Cutting an acyclic C₁₄H₁₆ hydrocarbon into fragments: lower bounds in the Hubbard model

The molecule is C₁₄H₁₆, with the SMILES C=CC=CC=C(C(=C)C=C)C(=C)C=C. Its 14 carbons, numbered in that order, have one π orbital each, and the 13 bonds are 1–2–…–8, 9–10, 11–12, 13–14, 6–11, 7–9 and 11–13. The Hamiltonian is H = −t Σ hᵢⱼ + U Σ nᵢ↑nᵢ↓, where hᵢⱼ = Σσ (c†ᵢσ cⱼσ + h.c.) hops along a bond. Here t = 1 and U = 2, so energies are in units of t.

We bound E₀, the lowest energy of this finite lattice model with 14 π electrons, using interacting pieces of at most six atoms.

Bounds are rounded outwards (lower ones down, upper ones up), unless marked “about”. Gaps and percentages come from the printed numbers.

From above, the best determinant found, which breaks spin symmetry with |n↑ − n↓| up to 0.60, gives −10.020 and a matrix-product state of bond dimension 200 gives E₀ ≤ −11.099, with a hopping energy of −15.6. For a lower bound, put xᵢ = nᵢ − 1 and qᵢ = xᵢ²/2. Since Σxᵢ = 0, the on-site terms equal 2Σqᵢ. If H is cut into pieces, E₀ is at least the sum of their lowest eigenvalues, each taken over all electron numbers N and spins S (Anderson's bound).

Start with the bonds. Each term is shared equally among those of the 13 pieces that contain it. Like pieces share a row.

piece | how many | N, S | energy ≥
−h₁₂ + 2q₁ + q₂ | 3 | 2, 0 | −1.3861
−h₂₃ + q₂ + q₃ | 3 | 2, 0 | −1.5616
−h₅₆ + q₅ + (2/3)q₆ | 3 | 2, 0 | −1.6263
−h₆₇ + (2/3)(q₆ + q₇) | 2 | 2, 0 | −1.6943
−h₇₈ + (2/3)q₇ + 2q₈ | 2 | 2, 0 | −1.4416

So E₀ ≥ −3×1.3861 − 3×1.5616 − 3×1.6263 − 2×1.6943 − 2×1.4416 = −19.9938. The pieces' ground states disagree: ⟨q₇⟩ is 0.171 in {7, 8} but 0.209 in {6, 7} (the symmetry-averaged trial state has 0.183). Moving a little of a term to the piece where it contributes the higher energy raises the sum.

The next table tunes the shares, then adds a free-electron piece that spans the whole graph (its minimum is −Σ|one-electron levels|), and then lets overlapping pieces trade terms Sᵢ·Sⱼ, xᵢxⱼ and longer hops that cancel in the sum. A piece that lies inside a larger one is dropped.

pieces | how many | atoms in each | equal | tuned | free piece | trades | gap/hopping energy | seconds
bonds | 13 | 2 | −19.994 | −19.926 | −14.463 | −14.463 | 22% | 2.0
stars (an atom and its neighbours) | 9 | 3–4 | −12.896 | −11.922 | −11.914 | −11.887 | 5.1% | 2.4
connected triples | 15 | 3 | −14.097 | −12.944 | −12.462 | −12.411 | 8.4% | 3.2
connected sets of four | 20 | 4 | −14.358 | −11.797 | −11.789 | −11.565 | 3.0% | 9.4
bonds with all their neighbours | 8 | 4–6 | −13.009 | −11.681 | −11.675 | −11.414 | 2.0% | 12

For the bonds with all their neighbours, the three steps remove 70%, 0.3% and 14% of the equal shares' gap. Without the free piece, the tuned bonds do worse than simply dropping U, which gives about −16.84.

Here is a whole certificate on the bonds with all their neighbours, with the shares from the column “tuned” rounded. One piece is left with no terms. Copies are images under the symmetry (7↔11, 8↔12, 9↔13, 10↔14). A piece's slack is its mean in the symmetry-averaged trial state less its bound.

piece | copies | N, S | energy ≥ | slack
−(h₁₂ + h₂₃) − 0.25h₃₄ + 2(q₁ + q₂) + 1.35q₃ − 0.35q₄ | 1 | 4, 0 | −2.159 | 0.093
−0.75h₃₄ − 0.85h₄₅ − 0.15h₅₆ + 0.65q₃ + 2.2q₄ + 1.25q₅ − 0.25q₆ | 1 | 3, 1/2 or 5, 1/2 | −1.662 | 0.209
−0.15(h₄₅ + h₆₇ + h₆,₁₁) − 0.35h₅₆ + 0.15q₄ + 0.75(q₅ + q₆) | 1 | tie, 4 to 6 electrons | −0.662 | 0.105
−0.25h₅₆ − 0.35h₆₇ − 0.15h₆,₁₁ − 0.4h₇₈ − 0.2h₇₉ + 0.85(q₆ + q₈) + 0.75q₇ − 0.05q₉ | 2 | tie, 4 to 8 electrons | −1.141 | 0.074
−0.35h₆₇ − 0.6h₇₈ − 0.8h₇₉ − h₉,₁₀ − 0.1q₆ + 1.25q₇ + 1.15q₈ + 2.05q₉ + 2q₁₀ | 2 | 4, 0 or 6, 0 | −2.472 | 0.027

So E₀ ≥ −2.159 − 1.662 − 0.662 − 2×1.141 − 2×2.472 = −11.709. The slacks of all copies add up to 0.609, which is this certificate's gap up to rounding, and 34% of that lies in the piece on {3, 4, 5, 6}. The best entry in the table of all the cuts gives −11.414 ≤ E₀ ≤ −11.099.